An electron in a hard sphere with a cubic field and a magnetic field

In atomic units and without spin, H = ½(p + A)² + 60(x⁴ + y⁴ + z⁴ − 3x²y² − 3y²z² − 3z²x²), with A = 2(−y, x, 0), in the continuum ball r < 1, with ψ = 0 at its wall. Enclose E, the lowest level with L_z ≡ 1 mod 4 and odd parity in z. Levels are counted within that sector.

Bounds are rounded outwards (lower ones and floors down, upper ones up). Gaps come from the printed numbers.

Split off U = 60(x⁴ + y⁴ + z⁴ − 3x²y² − 3y²z² − 3z²x²) + 2(x² + y²), which is at least −40 in the ball. The rest, including 2L_z, separates, and local energies bound its first levels:
level | orbital (m) | at least | with U = −40
1 | 3d (1) | 18.60 | −21.40
2 | 5g (−3) | 27.47 | −12.53
3 | 5g (1) | 35.47 | −4.53
4 | 4d (1) | 43.35 | 3.35
5 | 7i (−3) | 49.25 | 9.25
6 | 7i (1) | 57.25 | 17.25
7 | 6g (−3) | 62.50 | 22.50
8 | 7i (5) | 65.25 | 25.25
9 | 9l (−7) | 67.80 | 27.80
10 | 6g (1) | 70.50 | 30.50
11 | 9l (−3) | 75.80 | 35.80

Try f = r²(1 − r)Y(2, 1), where Y(ℓ, m) are normalized spherical harmonics with Condon–Shortley signs.
  (x⁴ + y⁴ + z⁴ − 3x²y² − 3y²z² − 3z²x²)Y(2, 1) = r⁴[−(4/21)Y(2, 1) + (5√6/231)Y(4, 1) − (5√42/231)Y(4, −3) + (5√30030/6006)Y(6, 5) + (5√455/429)Y(6, 1) + (0.033693)Y(6, −3)], and ⟨r⁴⟩ = 42/143.
  (x² + y²)Y(2, 1) = r²[(4/7)Y(2, 1) − (2√6/21)Y(4, 1)], and ⟨r²⟩ = 28/55.
With ⟨½p²⟩ = 18, E ≤ 18 + 2 − 480/143 + 32/55 ≤ 17.23, and the variance is 147.2. Temple's bound E ≥ ⟨H⟩ − variance/(ρ − ⟨H⟩) needs a floor ρ under level 2 but above ⟨H⟩, and −12.53 is too low.

To raise it, replace U by sU − 40(1 − s), so that every level rises with s. A floor ρ for one level then stays valid at larger s. There, each negative root of (H − ρ)v = μ(H − ρ)²v in a basis gives a floor ρ + 1/μ for one of the levels below (Lehmann). With 168 polynomials, and each s chosen beforehand from their Ritz values:
s | floor used | new floors, from level 1 | seconds, given the matrices
0.1 | 35.80 for level 11 | −17.61, −8.81, −0.34, 7.15, 13.10, 21.56, 26.27, 29.08, 31.77, 34.65 | 0.01
0.15 | 34.65 for level 10 | −15.73, −6.96, 1.75, 9.04, 15.02, 23.71, 28.14, 30.99, 33.76 | 0.01
0.2 | 33.76 for level 9 | −13.86, −5.11, 3.83, 10.92, 16.92, 25.85, 30.00, 32.89 | 0.01
0.25 | 32.89 for level 8 | −11.99, −3.27, 5.90, 12.79, 18.82, 27.99, 31.85 | 0.01
0.3 | 31.85 for level 7 | −10.13, −1.44, 7.97, 14.67, 20.72, 30.13 | 0.01
0.5 | 30.13 for level 6 | −2.74, 5.86, 16.17, 22.12, 28.26 | 0.01
0.65 | 28.26 for level 5 | 2.72, 11.30, 22.23, 27.66 | 0.01
0.75 | 27.66 for level 4 | 6.32, 14.91, 26.23 | 0.01
1 | 26.23 for level 3 | 15.20, 23.91 | 0.01
With ρ = 23.91 as the floor for level 2, the single function f gives E ≥ 17.225 − 147.2/6.685 ≥ −5. Three orthogonal functions, each normalized, do better:
function | row of H | row of H² | coefficient
r²(1 − r)Y(2, 1) | 17.225, 4.642, 5.243 | 443.87, 686.53, 542.47 | 20
r²(1 − r)(r − 7/10)Y(2, 1) | 4.642, 47.441, 5.059 | 686.53, 3840.11, 863.36 | −4
r⁶(1 − r)Y(6, 1) | 5.243, 5.059, 74.214 | 542.47, 863.36, 8910.29 | −1
That mixture has ⟨H⟩ ≈ 6811.302/417 ≈ 16.334, ⟨H²⟩ ≈ 123263.33/417 ≈ 295.60 and variance 28.8, so 12.5 ≤ E ≤ 16.4.

Lehmann's lower bound is Temple's for the best mixture. Here it and Ritz's upper bound use polynomials in r, x, y and z that vanish at the wall, and Δ ≈ 8.72 is the distance to level 2.
degree | functions | Lehmann from 23.91 | Ritz | gap/Δ | seconds, given the matrices
3 | 1 | −5 | 18 | 2.6 | 0.005
4 | 2 | 11.9 | 16.6 | 0.54 | 0.003
5 | 5 | 12.2 | 16.0 | 0.44 | 0.004
6 | 8 | 12.6 | 15.8 | 0.37 | 0.005
7 | 14 | 13.6 | 15.4 | 0.21 | 0.005
9 | 30 | 15.09 | 15.23 | 0.016 | 0.006
11 | 55 | 15.163 | 15.205 | 0.0048 | 0.007
13 | 91 | 15.2011 | 15.2033 | 2.5e-4 | 0.009
16 | 168 | 15.203007 | 15.203062 | 6.3e-6 | 0.02
The first floor, −12.53, is below E itself.

The best function has ⟨x⁴ + y⁴ + z⁴ − 3x²y² − 3y²z² − 3z²x²⟩ ≈ −0.0916 (f has −0.0559) and ⟨x² + y²⟩ ≈ 0.293 (f has 0.291), and its largest weights are 0.9149 on Y(2, 1), 0.0705 on Y(4, −3), 0.0077 on Y(6, 1), 0.0030 on Y(4, 1) and 0.0028 on Y(6, 5) (uncertified).

Scaling the applied fields:
factor | steps in s | level 2's floor before | after | lower | upper
0.1 | 1 | 28.87 | 32.49 | 16.5474 | 16.5475
0.3 | 1 | 19.67 | 30.52 | 16.3884 | 16.3885
0.7 | 4 | 1.27 | 26.64 | 15.8754 | 15.8755
1 | 9 | −12.53 | 23.91 | 15.2030 | 15.2031
At factor 1.3 no bound was found.